Barta and Temple with polynomials for a Coulomb-plus-linear potential in a ball

(a) A particle in the unit ball, with ψ = 0 on the boundary, has H = −∇² + V with V = 1/r + 2r (ħ²/2m = 1). E₀ is its lowest energy with angular momentum ℓ = 1. Enclose E₀.
(b) As in (a), with V = 2/r + 2r.

Bounds are rounded outwards (lower ones down, upper ones up), the second level without V is rounded down, and energy variances are rounded up. Gaps and percentages come from the rounded numbers as printed.

(a) Writing ψ = rYf(r), with Y a spherical harmonic, makes f a radial function in 5 dimensions, with ∇²f = f″ + 4f′/r and weight r⁴.

If f > 0 inside, Barta's inequality gives E₀ ≥ inf U, where U = Hf/f.

For f = (1 − r)(1 − r/2) = 1 − 3r/2 + r²/2, Hf = 7/r − 13/2 + 5r/2 − 3r² + r³, and
  r(2 − r)(1 − r)(U − 103/5) = 14 − 271r/5 + 334r²/5 − 133r³/5 + 2r⁴ = (r − 3/5)²[(1 − r)(111/5 − 2r) + 417/50] + (13/2)(r − 17/25)² ≥ 0
so E₀ ≥ 103/5 = 20.6.

For f = (1 − r)(1 − r²/2) = 1 − r − r²/2 + r³/2, Hf = 5/r + 4 − 15r/2 − 3r²/2 − r³ + r⁴, and
  r(2 − r²)(U − 109/5) = 10 − 128r/5 + 3r² + 109r³/5 − 2r⁴ = (r − 3/5)²[r(97/5 − 2r) + 27] + (7/25 − 23r/125) ≥ 0
so E₀ ≥ 109/5 = 21.8.

Without V the second level of this sector is j² > 59, with j the second zero of the Bessel function of order 3/2. As
  r(V − 14/5) = 1 − 14r/5 + 2r² = 2(r − 7/10)² + 1/50 ≥ 0
H's second level is E₁ ≥ 59 + 14/5 > 61 = ρ. If E₁ ≥ ρ, then (H − E₀)(H − ρ) ≥ 0, so a state of mean energy η < ρ and variance σ² gives Temple's bounds η − σ²/(ρ − η) ≤ E₀ ≤ η.

For f = 1 − r/5 − 2r² + 6r³/5, (H − 23)f = 9/(5r) − 16/5 − 17r + 234r²/5 − 158r³/5 + 12r⁴/5. Averaging over the normalized measure, ⟨rⁿ⟩ = 5/(n + 5). Then
  ‖f‖² = ⟨1 − 2r/5 − 99r²/25 + 16r³/5 + 88r⁴/25 − 24r⁵/5 + 36r⁶/25⟩ = 1 − 1/3 − 99/35 + 2 + 88/45 − 12/5 + 36/55 = 167/3465
  (f, (H − 23)f) = ⟨9/(5r) − 89/25 − 499r/25 + 1469r²/25 − 54r³/5 − 2632r⁴/25 + 2972r⁵/25 − 1068r⁶/25 + 72r⁷/25⟩ = 9/4 − 89/25 − 499/30 + 1469/35 − 27/4 − 2632/45 + 1486/25 − 1068/55 + 6/5 = 191/17325
  ‖(H − 23)f‖² = ⟨81/(25r²) − 288/(25r) − 1274/25 + 6932r/25 − 3107r²/25 − 34508r³/25 + 81232r⁴/25 − 75984r⁵/25 + 6116r⁶/5 − 3792r⁷/25 + 144r⁸/25⟩ = 27/5 − 72/5 − 1274/25 + 3466/15 − 3107/35 − 8627/10 + 81232/45 − 37992/25 + 556 − 316/5 + 144/65 = 5167/40950
so η = 23 + (191/17325)/(167/3465) = 19396/835 and σ² = (5167/40950)/(167/3465) − (191/835)² < 2.57. Thus E₀ ≥ 19396/835 − 2.57/(61 − 19396/835) > 23.160.

So 23.160 ≤ E₀ ≤ 23.229, a gap of 0.34% of the kinetic energy (20.2). Numerically (uncertified) E₀ ≈ 23.2219. On the same scale the lower bounds 20.600, 21.800 and 23.160 miss it by 13%, 7.0% and 0.31%, and the upper by 0.035%.

(b) For f = (1 − r)(1 − r/2) = 1 − 3r/2 + r²/2, Hf = 8/r − 8 + 3r − 3r² + r³, and
  r(2 − r)(1 − r)(U − 133/6) = 16 − 181r/3 + 145r²/2 − 169r³/6 + 2r⁴ = (r − 2/3)²[(1 − r)(47/2 − 2r) + 119/16] + (961/144)(r − 18/31)² ≥ 0
so E₀ ≥ 133/6 > 22.16.

For f = (1 − r)(1 + 6r/5 − 7r²/5) = 1 + r/5 − 13r²/5 + 7r³/5, Hf = 6/(5r) + 132/5 − 142r/5 + 16r²/5 − 26r³/5 + 14r⁴/5, and
  r(5 + 6r − 7r²)(U − 95/4) = 6 + 77r/4 − 293r²/2 + 713r³/4 − 14r⁴ = (r − 1/2)²[r(657/4 − 14r) + 85/4] + (11/16 − 9r/16) ≥ 0
so E₀ ≥ 95/4 = 23.75.

As
  r(V − 4) = 2 − 4r + 2r² = 2(1 − r)² ≥ 0
H's second level is E₁ ≥ 59 + 4 = 63 = ρ.

For f = 1 − 3r/2 + r²/2, (H − 25)f = 8/r − 33 + 81r/2 − 31r²/2 + r³. Averaging over the normalized measure, ⟨rⁿ⟩ = 5/(n + 5). Then
  ‖f‖² = ⟨1 − 3r + 13r²/4 − 3r³/2 + r⁴/4⟩ = 1 − 5/2 + 65/28 − 15/16 + 5/36 = 23/1008
  (f, (H − 25)f) = ⟨8/r − 45 + 94r − 371r²/4 + 89r³/2 − 37r⁴/4 + r⁵/2⟩ = 10 − 45 + 235/3 − 265/4 + 445/16 − 185/36 + 1/4 = 1/144
  ‖(H − 25)f‖² = ⟨64/r² − 528/r + 1737 − 2921r + 10717r²/4 − 2643r³/2 + 1285r⁴/4 − 31r⁵ + r⁶⟩ = 320/3 − 660 + 1737 − 14605/6 + 7655/4 − 13215/16 + 6425/36 − 31/2 + 5/11 = 1171/1584
so η = 25 + (1/144)/(23/1008) = 582/23 and σ² = (1171/1584)/(23/1008) − (7/23)² < 32.4. Thus E₀ ≥ 582/23 − 32.4/(63 − 582/23) > 24.44.

So 24.44 ≤ E₀ ≤ 25.31, a gap of 4.3% of the kinetic energy (20.2). Numerically (uncertified) E₀ ≈ 25.053. On the same scale the lower bounds 22.16, 23.75 and 24.44 miss it by 14%, 6.5% and 3.0%, and the upper by 1.3%.